Quantum free energy of a curved valley at T = 1

With ħ and Boltzmann's constant 1, H = (p_x² + p_y²)/2 + V on the whole plane, and V = x² + (9/2)y² + (1/4)(x² − y)². Bound F = −T ln Z, where Z = tr e^(−H/T).

Bounds are rounded outwards (lower ones down, upper ones up), and the gaps between them come from the printed numbers, unless stated otherwise.

Expanded, V = (1/4)x⁴ − (1/2)x²y + x² + (19/4)y².

Take a Gaussian state centred at 0 with covariances [3/8, 0; 0, 3/16] in position and [13/10, 0; 0, 8/5] in momentum. By Wick, ⟨x⁴⟩ = 27/64, ⟨x²y⟩ = 0, ⟨x²⟩ = 3/8 and ⟨y²⟩ = 3/16, so ⟨H⟩ = 29/20 + 27/256 + 3/8 + 57/64 = 3611/1280. The covariances' product has eigenvalues (n + ½)² = 3/10, 39/80, and those Bose occupations give the entropy S = Σ[(n + 1)ln(n + 1) − n ln n] ≈ 0.7315. Any state has ⟨H⟩ − TS ≥ F (Gibbs–Bogoliubov), so F ≤ 2.0896.

Oscillator states |n,m⟩ of frequencies 5/3 and 3 have ⟨H⟩ = (27/200)n² + (941/600)n + (37/12)m + 2791/1200, whose lowest values are 2.326, 4.029, 5.409, 6.003, 7.113, 8.246. By Peierls's inequality their Boltzmann factors sum to at most Z, so all those with n, m ≤ 17 together give F ≤ 2.0881.

From below, V = (5/4)x² + (9/2)y² − (1/4)y − 1/16 + P with P = (1/4)(x² − y − 1/2)² ≥ 0. Dropping P lowers every level, and leaves a harmonic well with floor −19/288 at (0, 1/36) and ω² = 5/2, 9. The floor plus Σ T ln(2 sinh(ω/2T)), about −0.0660 + 0.5602 + 1.4489, gives F ≥ 1.9431.

Golden–Thompson, tr e^(A+B) ≤ tr e^A e^B, puts F above its classical value: Z ≤ (T/2π) ∫e^(−V/T). The first factor is 0.15915, and interval arithmetic puts the integral at most 1.2931, so F ≥ 1.5808.

Jensen's inequality for paths about their centroid (Feynman–Hibbs) smears V with variance 1/(12T) = 1/12 into (1/4)x⁴ − (1/2)x²y + (9/8)x² + (19/4)y² − (1/24)y + 31/64. The same formula then bounds Z from below, with an integral of at least 0.76423, so F ≤ 2.1068.

Another split, picked for its gap in a larger basis, is V = 3x² + (9/2)y² − 2y − 4 + P with P = (1/4)(x² − y − 4)². Now keep P, and let Π project on the harmonic well's states of few quanta. The levels of ΠHΠ bound F from above. Replacing P by the smaller PΠ(ΠPΠ)⁻¹ΠP (Bazley–Fox) bounds it from below, and changes only finitely many harmonic levels, so the rest sum exactly. Gaps are relative to the estimated mean energy above V's minimum, Δ ≈ 2.83.
quanta | states | F ≥ | F ≤ | gap/Δ | time
1 | 3 | 1.583 | 2.234 | 23% | <0.01 s
2 | 6 | 2.007 | 2.118 | 3.9% | <0.01 s
4 | 15 | 2.0745 | 2.0769 | 0.085% | <0.01 s
6 | 28 | 2.075305 | 2.075397 | 0.0033% | 0.01 s
8 | 45 | 2.0753146 | 2.0753235 | 0.00031% | 0.01 s
12 | 91 | 2.0753155 | 2.0753156 | 3.5×10⁻⁶% | 0.04 s
With 15 states the first levels lie in [2.3215, 2.3216], [3.996, 3.999], [5.3887, 5.3893], [5.888, 5.895], [7.05, 7.08], [7.85, 8.18]. With the first split, 45 states would leave an unrounded gap of 0.0018% of Δ. That split's harmonic bound beats the first row's lower bound.

These are the bounds on F over a range of temperatures, with each simple method's parameters chosen anew.
T | harmonic: F ≥ | classical: F ≥ | 91 states | Gaussian: F ≤ | Peierls: F ≤ | Hibbs: F ≤
2 | 0.510 | 0.512 | [0.784, 0.785] | 0.822 | 0.813 | 0.790
1 | 1.943 | 1.580 | [2.075, 2.076] | 2.090 | 2.089 | 2.107
1/2 | 2.209 | 1.461 | [2.302, 2.303] | 2.309 | 2.309 | 2.486
1/4 | 2.233 | 1.070 | [2.321, 2.322] | 2.327 | 2.326 | 3.115